CH₃ torsion in 2-methoxypyrazine: the A–E splitting

The CH₃ group of 2-methoxypyrazine (SMILES COc1cnccn1), with the dihedral N–C–O–C near 0°, turns about its C–O bond. In cm⁻¹, on 2π-periodic functions,

H = −5.32 d²/dφ² + V, V = 738(1 − cos 3φ)/2 + 11(1 − cos 6φ)/2.

V was fitted to MP2/def2-TZVP energies along a relaxed scan, and F = 5.32 comes from the reduced moment of inertia; the rounded numbers define H.

H mixes the waves exp(imφ) only within a class of m modulo 3. Let E_A and E_E be the lowest levels for m ≡ 0 and m ≡ 1, and bound δ = E_E − E_A. All claims are about this model, not about experiment.

Bounds, including derived ones, are rounded outwards (lower ones down, upper ones up). Widths, ratios and the difference of two Ritz values come from the printed numbers.

With c = cos 3φ, V = 380 − 369c − 11c² ≥ 0. The positive function exp(bc) has local energy Hψ/ψ = V + 47.88(bc − b²(1 − c²)). At b = 1.9 that is 207.1532 − 278.028c + 161.8468c², least at c = 0.859, so by Barta's inequality both levels are at least 87.75.

In plane waves the diagonal is 5.32m² + 374.5, and m is coupled to m ± 3 by −184.5 and to m ± 6 by −2.75. For E_E keep the 5 waves m = −5, −2, 1, 4, 7, whose diagonal entries are 507.5, 395.78, 379.82, 459.62, 635.18. The lowest eigenvector of this block is about (0.262, 0.569, 0.647, 0.410, 0.144), and gives E_E ≤ 99.2.

Since V ≥ 0 and E_E ≤ 99.2, on the omitted waves H − E_E is at least the diagonal matrix 5.32m² − 99.2, which is 241.28 at m = −8, 432.8 at m = 10, 544.52 at m = −11 and 799.88 at m = 13, and larger beyond. Eliminating them (a Schur complement) therefore takes at most Σₘ H_am H_mb/(5.32m² − 99.2) from the block, as a matrix in a and b. The corners lose 184.5²/241.28 + 2.75²/544.52 = 141.10 at m = −5 and 184.5²/432.8 + 2.75²/799.88 = 78.661 at m = 7; the off-diagonal entries beside them lose 2.10 and 1.17, and the diagonal loses 0.0313 at m = −2 and 0.0175 at m = 4. With 82.0 subtracted from its diagonal, the lowered block has the positive pivots 284.4, 191.3, 116.4, 76.49, 2.0. So E_E ≥ 82.0.

Keeping more waves of least |m| in each class gives (fewer than 3 do not bound δ, and are left out):

waves | E_A | E_E | δ | width/final δ | time
3 | [−297, 136] | ≤ 138.9 | no bound | – | 7 ms
5 | [87.2, 97.9] | [82.0, 99.2] | [−16, 12] | 120000 | 20 ms
7 | [93.02, 93.45] | [92.88, 93.60] | [−0.6, 0.6] | 5200 | 30 ms
9 | [93.1727, 93.1825] | [93.170, 93.190] | [−0.013, 0.018] | 130 | 50 ms
11 | [93.17514, 93.17528] | [93.17533, 93.17565] | [0.00005, 0.00051] | 2.0 | 70 ms
13 | [93.1751661, 93.1751673] | [93.1753974, 93.1754004] | [0.0002301, 0.0002343] | 0.018 | 90 ms
15 | [93.1751663235, 93.1751663293] | [93.175397915, 93.175397933] | [0.000231585, 0.000231610] | 0.00011 | 100 ms

With 3 waves the omitted floor, 133 at |m| = 5, is not above the rounded upper bound 138.9, so E_E has no Schur bound. Barta's bound misses E_A by 5.4, or 23000 times δ, and the Schur bound overtakes it with 7 waves. The two levels' brackets separate with 11 waves. The difference of two Ritz values is no bound: with 9 waves it is 0.0075. For 2-methoxypyrazine the splitting is 6.9427 to 6.9435 MHz, 4.35×10⁻⁵ of the free rotor's value 5.32 cm⁻¹.

Changing one thing at a time:

change | waves | E_A | δ | lower end/0.000231585
CD₃ (F = 2.72) | 21 | [67.364, 67.365] | [3.598×10⁻⁷, 3.599×10⁻⁷] | 0.00155
CT₃ (F = 1.86) | 25 | [55.969, 55.970] | [3.183×10⁻⁹, 3.184×10⁻⁹] | 1.37×10⁻⁵
cos 6φ term dropped | 15 | [90.889, 90.890] | [0.000254160, 0.000254169] | 1.10
coefficient 738 lowered to 630 | 15 | [86.161, 86.162] | [0.0006734, 0.0006735] | 2.91
coefficient 738 raised to 850 | 17 | [99.938, 99.939] | [8.216×10⁻⁵, 8.217×10⁻⁵] | 0.355

Without the term in cos 6φ H is Mathieu's operator with q = 738/47.88 ≈ 15.4135. The deep-well formula 287.28·√(2/π)·q^(3/4)·exp(−4√q) gives 0.0002698, which is 1.06 times the certified 0.000254160.

Gaps and ratios use the printed bounds unless stated. Intermediate decimals and uncertified values are each rounded from full precision. The final splitting is the row with 15 waves.